Quantum bond vibrations in a C₃₀H₁₈ skeleton with seven six-membered rings

In a Su–Schrieffer–Heeger model without Coulomb terms, 30 π electrons in all, each of spin ½, move on 30 carbon atoms, bonded along 1–2–3–4–5–6–7–8–9–10–11–6, 1–18–17–4, 5–14–15–16–17, 7–12–13–14, 12–22–23–24–25–26–27–28–29–30–25, 13–19–20–21–22, 21–26. The one-electron matrix h has −t on each of the 36 bonds, and each t is the coordinate of its own untruncated oscillator, with the potential (t − 1)²/κ and the quantum ω. In units of an unstrained bond's hopping, κ = 0.5 and ω = 0.05. Enclose the ground energy E, counted from the free oscillators' zero-point energy.

Bounds are rounded outwards (lower ones down, upper ones up), and both terms of a bond's energy are rounded so as to lower it. The tables' gaps come from the printed numbers.

At t = 1, det(x + h) = (x − 1)³(x + 1)³(x² − 2)²(x²⁰ − 29x¹⁸ + 354x¹⁶ − 2372x¹⁴ + 9539x¹² − 23650x¹⁰ + 35775x⁸ − 31637x⁶ + 15176x⁴ − 3584x² + 324). The occupied Hückel levels are −2.614, −2.391, −2.162, −1.950, −1.748, −1.502, −1.414, −1.414, −1.253, −1.000, −1.000, −1.000, −0.708, −0.573, −0.512, which before rounding give −42.483. A Lewis structure that doubles 1–18, 2–3, 4–17, 5–14, 6–11, 7–8, 9–10, 12–22, 13–19, 15–16, 20–21, 23–24, 25–30, 26–27, 28–29, at t = 1.5, gives E ≤ −15·2.5 = −37.5.

At any geometry the electrons' energy is at least −tr|X|, with X = h − μ, and tr|X| ≤ tr(A + XA⁻¹X)/2 for every matrix A > 0. That is quadratic in the t's, so H lies above a set of softened harmonic oscillators. For μ = 0 and a diagonal A, each atom adds −A/2. A bond gains −ct², with c the mean of 1/A on its two atoms, and its ground energy is −c/(1 − κc) + (ω/2)(√(1 − κc) − 1).
A = 2.1, as in McClelland's bound, gives E ≥ −30·1.05 − 36(0.625 + 0.0032) = −54.1152. Better, take A = 1.9 on the 18 atoms with two bonds and 2.3 on the twelve atoms with three bonds:
twelve bonds of type 2–2: c = 10/19, 1 − κc = 14/19, energy −0.7143 − 0.0036
twelve bonds of type 2–3: c = 210/437, 1 − κc = 332/437, energy −0.6326 − 0.0033
twelve bonds of type 3–3: c = 10/23, 1 − κc = 18/23, energy −0.5556 − 0.0029
So E ≥ −(18·1.9 + 12·2.3)/2 − 12·0.7179 − 12·0.6359 − 12·0.5585 = −53.8476.

From above, relaxing the bonds to t = 1 + κp, with p the bond order, moves the levels to −3.33, −3.07, −2.80, −2.55, −2.28, −1.99, −1.85, −1.81, −1.61, −1.33, −1.31, −1.29, −0.95, −0.78, −0.72, at an elastic cost of 6.432. From the unrounded levels, that determinant gives E ≤ −48.899, and mixing in states with one phonon and one electron–hole pair gives E ≤ −48.943 (40 ms). The unrounded levels' HOMO–LUMO gap goes from 1.024 to 1.431. The tables give upper minus lower bound relative to the upper bound's gain over Hückel, here 6.460. The choice A = |X|, with μ at the Fermi level, makes the inequality exact at one geometry. At the relaxed one its diagonal is 1.77, 1.76, 1.72, 2.03, 1.96, 2.02, 2.02, 1.72, 1.76, 1.76, 1.72, 1.96, 2.01, 2.00, 1.73, 1.70, 2.05, 1.71, 1.72, 1.72, 2.00, 2.01, 1.72, 1.71, 2.05, 2.02, 1.72, 1.76, 1.77, 1.71. The first two rows are worked above, and each later bound is a separate certificate with a full matrix A.
A | E ≥ | gap
a number | −54.1152 | 80%
by number of bonds | −53.8476 | 76%
|X| with every t ≈ 1.29 | −49.125 | 2.8%
|X| at the relaxed geometry | −49.065 | 1.9%
optimized (10 ms) | −49.064 | 1.9%

At the relaxed geometry the comparison potential touches the true one and is convex, so for classical nuclei that geometry is the global minimum (to 10⁻⁶ in energy). The optimized A leaves frequencies of 0.76 to 0.88 times ω. Against the determinant it loses 0.165, 0.36% of that in the potential's minimum and 99.64% in zero-point energy, while the phonon admixture gains 0.044. Uncertified:
bonds | Hückel p | relaxed t | mean t in the lower bound
1–2 | 0.61 | 1.30 | 1.30
1–18 | 0.72 | 1.36 | 1.36
2–3, 29–30 | 0.71 | 1.36 | 1.36
3–4, 17–18, 25–30 | 0.57 | 1.28 | 1.28
4–5 | 0.50 | 1.24 | 1.24
4–17 | 0.53 | 1.27 | 1.27
5–6, 7–12 | 0.46 | 1.22 | 1.22
5–14 | 0.59 | 1.31 | 1.31
6–7 | 0.55 | 1.28 | 1.28
6–11, 7–8, 26–27 | 0.59 | 1.29 | 1.29
8–9, 10–11 | 0.70 | 1.35 | 1.35
9–10 | 0.63 | 1.31 | 1.31
12–13 | 0.58 | 1.30 | 1.30
12–22 | 0.51 | 1.26 | 1.26
13–14 | 0.45 | 1.22 | 1.22
13–19 | 0.56 | 1.27 | 1.27
14–15 | 0.54 | 1.26 | 1.26
15–16 | 0.75 | 1.38 | 1.38
16–17 | 0.53 | 1.26 | 1.25
19–20 | 0.73 | 1.37 | 1.37
20–21 | 0.56 | 1.28 | 1.27
21–22 | 0.56 | 1.29 | 1.29
21–26 | 0.47 | 1.23 | 1.23
22–23 | 0.52 | 1.25 | 1.25
23–24 | 0.76 | 1.39 | 1.39
24–25 | 0.51 | 1.24 | 1.24
25–26 | 0.54 | 1.28 | 1.28
27–28 | 0.70 | 1.36 | 1.36
28–29 | 0.62 | 1.30 | 1.30

one change | range of relaxed t | E ≥, relaxed A | E ≥, optimized A | E ≤ | gap
ω = 0.03 | as above | −48.999 | −48.998 | −48.926 | 1.1%
ω = 0.3 | as above | −49.889 | −49.868 | −49.132 | 11%
ω = 0.5 | as above | −50.548 | −50.493 | −49.255 | 18%
ω = 1 | as above | −52.197 | −51.996 | −49.497 | 36%
κ = 0.1 | 1.04 to 1.08 | −43.802 | −43.802 | −43.774 | 2.2%
κ = 0.2 | 1.09 to 1.15 | −45.119 | −45.119 | −45.066 | 2.1%
κ = 0.3 | 1.13 to 1.23 | −46.435 | −46.435 | −46.358 | 2.0%
κ = 1.2 | 1.49 to 1.99 | −58.266 | −58.264 | −58.017 | 1.6%
κ = 1.5 | 1.59 to 2.25 | −62.216 | −62.214 | −61.922 | 1.5%